Bounds on the spin states of two spin-3/2 ions joined by a ligand at 90°

The cluster has eight orbitals and 10 electrons, with model parameters in eV:
- ions A and B: orbitals d₁, d₂ and d₃ at ε = −6.6; U = 4, J = 0.6
- ligand L: orbitals x and y at ε = −6; U = 3, J = 0.6
Each atom has Σ εᵢnᵢ + U Σ nᵢ↑nᵢ↓, plus Kanamori's (U − 5J/2)nᵢnⱼ − 2J Sᵢ·Sⱼ + J(c†ᵢ↑c†ᵢ↓cⱼ↓cⱼ↑ + h.c.) for each pair of its orbitals. The hopping −t Σσ (c†ᵢσ cⱼσ + h.c.) has t = 0.85 for A(d₁)–L(x), A(d₁)–L(y) and B(d₁)–L(y); t = −0.85 for B(d₁)–L(x); t = 0.1 for A(d₁)–B(d₁).

E(S) is this finite model's lowest energy with total spin S, measured from −38.4 eV, the rounded minimum without hopping. Which spin is lowest, and how much of the Hilbert space does a proof need?

Bounds are rounded outwards (lower ones down, upper ones up, after a tiny safety margin that can shift even round values). Differences and percentages come from the printed numbers.

Write n(s) for an atom with n electrons and spin s. The atomic multiplets used below are
- A and B: 2(1) at −11; 2(0) at −9.8; 3(3/2) at −13.2; 3(1/2) at −11.4; 4(1) at −10.2; 4(0) at −9
- L: 2(1) at −10.8; 2(0) at −9.6 and −8.4; 3(1/2) at −12; 4(0) at −12

Sort the states of spin S into classes by the multiplet on each atom, merging classes that differ by a symmetry of the bond pattern. If a state's parts have lengths xₖ, then ⟨H⟩ ≥ Σ fₖxₖ² − 2Σ τₖₗxₖxₗ, where fₖ is class k's atomic energy and τₖₗ, for l < k, is the norm of the hopping between two classes. So this comparison matrix's lowest eigenvalue bounds E(S) from below. H also conserves the parity of the electron count in each of {A(d₁), L(x), L(y), B(d₁)}, A(d₂), A(d₃), B(d₂) and B(d₃), so each parity sector can have its own matrix, and E(S) is at least the least of their bounds. Numerically a lowest state lies in (even, odd, odd, odd, odd) for S = 0 and 3. There the matrix has 13 classes for S = 0 and three classes for S = 3. Hopping within a class lowers f by the amount shown.

class | A L B | f | τ to earlier rows, S = 0 | τ to earlier rows, S = 3 | x² at the bound, S = 3 | true weight
1 | 3(3/2) 4(0) 3(3/2) | 0 | – | – | 0.792 | 0.799
2 | 4(1) 3(1/2) 3(3/2) | 3 | 1.70 to 1, 0.0333 within | 1.70 to 1, 0.100 within | 0.199 | 0.192
3 | 3(1/2) 4(0) 3(1/2) | 3.6 | – | no such state | – | –
4 | 4(1) 3(1/2) 3(1/2) | 4.8 | 0.0943 to 2, 1.70 to 3, 0.0333 within | no such state | – | –
5 | 4(1) 4(0) 2(1) | 5.2 | 0.163 to 1, 1.39 to 2, 0.115 to 3, 0.981 to 4 | no such state | – | –
6 | 4(0) 3(1/2) 3(1/2) | 6 | 1.70 to 3, 0.100 to 4, 0.100 within | no such state | – | –
7 | 4(1) 2(1) 4(1) | 7.2 | 0.981 to 2, 1.39 to 4 | 1.70 to 2 | 0.009 | 0.009
8 | 4(0) 4(0) 2(0) | 7.6 | 0.200 to 3, 1.70 to 6 | no such state | – | –
9 | 4(1) 2(0) 4(1) | 8.4 | 1.39 to 2, 0.981 to 4 | no such state | – | –
10 | 4(1) 2(1) 4(0) | 8.4 | 1.20 to 4, 1.20 to 6 | no such state | – | –
11 | 4(1) 2(0) 4(1) | 9.6 | 1.39 to 2, 0.981 to 4 | no such state | – | –
12 | 4(0) 2(0) 4(0) | 10.8 | 1.70 to 6 | no such state | – | –
13 | 4(0) 2(0) 4(0) | 12 | 1.70 to 6 | no such state | – | –

With their entries unrounded, the matrices' lowest eigenvalues are at least −1.00782 and −0.85179. Next, keep all states below a cut in f. Alone they give an upper bound. Keeping their coupling to the rest, whose own block is replaced by floors from its comparison matrix, gives a lower bound. For S = 3 the cuts keep 1, 1, 13 and 28 of 28 states. The last row is a verified diagonalization, and the others took 20 s in all.

method | E(0) | E(1) | E(2) | E(3)
classes by charge alone | ≥ −1.81494 | ≥ −1.82542 | ≥ −1.48137 | ≥ −0.88153
classes by multiplet | ≥ −1.13072 | ≥ −2.01591 | ≥ −1.67082 | ≥ −0.88153
classes by multiplet and parity | ≥ −1.00782 | ≥ −1.35002 | ≥ −1.29284 | ≥ −0.85179
cut at 1 eV | [−1.008, 0.001] | [−1.351, 0.001] | [−1.293, 0.001] | [−0.852, 0.001]
cut at 3 eV | [−1.008, 0.001] | [−1.351, 0.001] | [−1.293, 0.001] | [−0.852, 0.001]
cut at 6 eV | [−0.915, −0.772] | [−0.926, −0.771] | [−0.83213, −0.76999] | [−0.83277, −0.76760]
cut at 10 eV | [−0.83150, −0.83149] | [−0.83171, −0.83170] | [−0.83213, −0.83212] | [−0.83277, −0.83276]
all states | [−0.831494, −0.831493] | [−0.831706, −0.831705] | [−0.832129, −0.832128] | [−0.832763, −0.832762]

For S = 3 the multiplet bound in the sector shown misses the last row's upper end by 0.019028 eV, or 2.3% of |E(3)|, which measures the gain from hopping. Making the true state's couplings between classes all negative changes nothing, so the slack comes from its parts not attaining the norms and floors. Finer classes needn't help: for S = 1 and 2, splitting the charge classes by multiplet lowers the bound. The ground state is a septet, and the quintet is 0.633 to 0.635 meV higher. Given its upper bound, the rows down to the cut at 10 eV already exclude the other spins shown. Comparing the bounds by multiplet and parity with each other would wrongly favour S = 1. Successive intervals from S = 0 are in the ratio 1 : 2.00 : 2.99, where a Heisenberg coupling gives 1 : 2 : 3 and pure double exchange gives equal ones.

With every hopping scaled, the bound by multiplet and parity and a numerical eigenvector give these brackets.

factor | E(0) | E(1) | E(2) | E(3) | width/|E(3)|
0.25 | [−0.0615, −0.0597] | [−0.0628, −0.0597] | [−0.0628, −0.0596] | [−0.06001, −0.05952] | 0.82%
0.5 | [−0.249, −0.231] | [−0.271, −0.231] | [−0.272, −0.230] | [−0.2341, −0.2306] | 1.5%
1.5 | [−2.261, −1.652] | [−3.852, −1.653] | [−2.974, −1.655] | [−1.702, −1.658] | 2.7%
2 | [−4.286, −2.598] | [−7.041, −2.601] | [−4.920, −2.605] | [−2.682, −2.611] | 2.7%